Randomly cut springs in a harmonic honeycomb lattice: the zero-point energy

Atoms of mass 1 (A) and 3 (B) on an infinite honeycomb lattice with alternating A and B atoms move in two dimensions. A spring along the unit vector d costs ½K(d·(x_i − x_j))², with K = 3 to first neighbours (3/2 springs per atom) and K = 1 to second neighbours (3 springs per atom). Independently, with probability 1/5, each spring is removed.
Bound the quantum ground-state energy per atom, e, with ħ = 1.

Bounds and ranges, including those in percent, are rounded outwards (lower ends down, upper ends up). Gaps and other percentages come from the printed bounds.

Let ξ = 1 or 0 be the factor on a spring's stiffness, so that ξ_k = ⟨ξᵏ⟩ = 0.8 for every k ≥ 1. With D the force-constant matrix in mass-weighted coordinates, e = ½ tr √D per atom. This is 2.0476 to 2.0480 if every ξ = 1, and 0 if every ξ = 0. It is jointly concave in the ξ's and, as a trace norm, jointly convex in their square roots. By Jensen's inequality, the uniform crystal with ξ = 0.8 gives e ≤ 1.832, and that with ξ = 0.64 = ⟨√ξ⟩² gives e ≥ 1.638. The latter is also the energy of two pure domains, up to rounding.

At most μ₀ = 2 modes per atom can have ω > 0. The moments μ_k = tr Dᵏ per atom are sums over closed walks on the springs. Staying on one has the weight K(1/m_i + 1/m_j), and stepping to another at the same atom ±K/m times the cosine of their angle. Using one spring j times brings a factor ξ_j:
μ₁ = 10ξ₁ = 8
μ₂ = (92/3)ξ₂ + (265/6)ξ₁² = 52.8
μ₃ = (976/9)ξ₃ + (1174/3)ξ₁ξ₂ + 130ξ₁³ = 90848/225
μ₄ = (11024/27)ξ₄ + (47408/27)ξ₁ξ₃ + (58843/72)ξ₂² + (29531/12)ξ₁²ξ₂ + (3092/27)ξ₁⁴ ≈ 3280.327

Now 2e sums ω over the modes, and μ_k sums ω²ᵏ. By Hölder's inequality, e ≤ ½√(μ₀μ₁) ≤ 2.0000 and e ≥ ½√(μ₁³/μ₂) ≥ 1.5569. Polynomials that are nonnegative for ω ≥ 0 and have no odd power beyond ω, summed over the modes, do better:
(ω − 1)²(ω − 3)²(ω² + 8ω + 19) = ω⁶ − 23ω⁴ + 235ω² − 384ω + 171 ≥ 0, so 768e ≤ 171μ₀ + 235μ₁ − 23μ₂ + μ₃, or e ≤ 1.8378.
ω(ω − 1.5)²(ω − 3)²(44ω³ + 396ω² + 1251ω + 1458) = 44ω⁸ − 1026ω⁶ + 8322.75ω⁴ − 33716.25ω² + 29524.5ω ≥ 0, so 59049e ≥ 33716.25μ₁ − 8322.75μ₂ + 1026μ₃ − 44μ₄, or e ≥ 1.6972.

Such polynomials with n double roots need the moments up to μ_2n, and the best roots are Gauss nodes. The moments are exact, from an expansion in the fluctuations of ξ with the listed number of terms.
n | μ_2n/μ_(2n−1) | terms | e ≥ | e ≤ | gap/upper bound | seconds from n − 1 to n
2 | 8.12 | 2462 | 1.709 | 1.828 | 6.5% | 0.01
3 | 8.62 | 38926 | 1.756 | 1.808 | 2.9% | 0.1
4 | 8.92 | 573376 | 1.7744 | 1.7999 | 1.4% | 3
In all, 1.7744 ≤ e ≤ 1.7999.

The random mixture lies 8.3% to 9.9% above two pure domains. At other probabilities, with n = 3:
probability | μ₁ | μ₂ | e ≥ | e ≤ | excess over domains
0.1 | 9 | 63.375 | 1.893 | 1.937 | 2.7% to 5.2%
0.25 | 7.5 | 47.84375 | 1.684 | 1.739 | 9.6% to 13.3%
0.5 | 5 | 26.375 | 1.267 | 1.354 | 23.7% to 32.3%
0.75 | 2.5 | 1001/96 | 0.715 | 0.746 | 39.6% to 45.8%
0.9 | 1 | 421/120 | 0.3045 | 0.3103 | 48.6% to 51.6%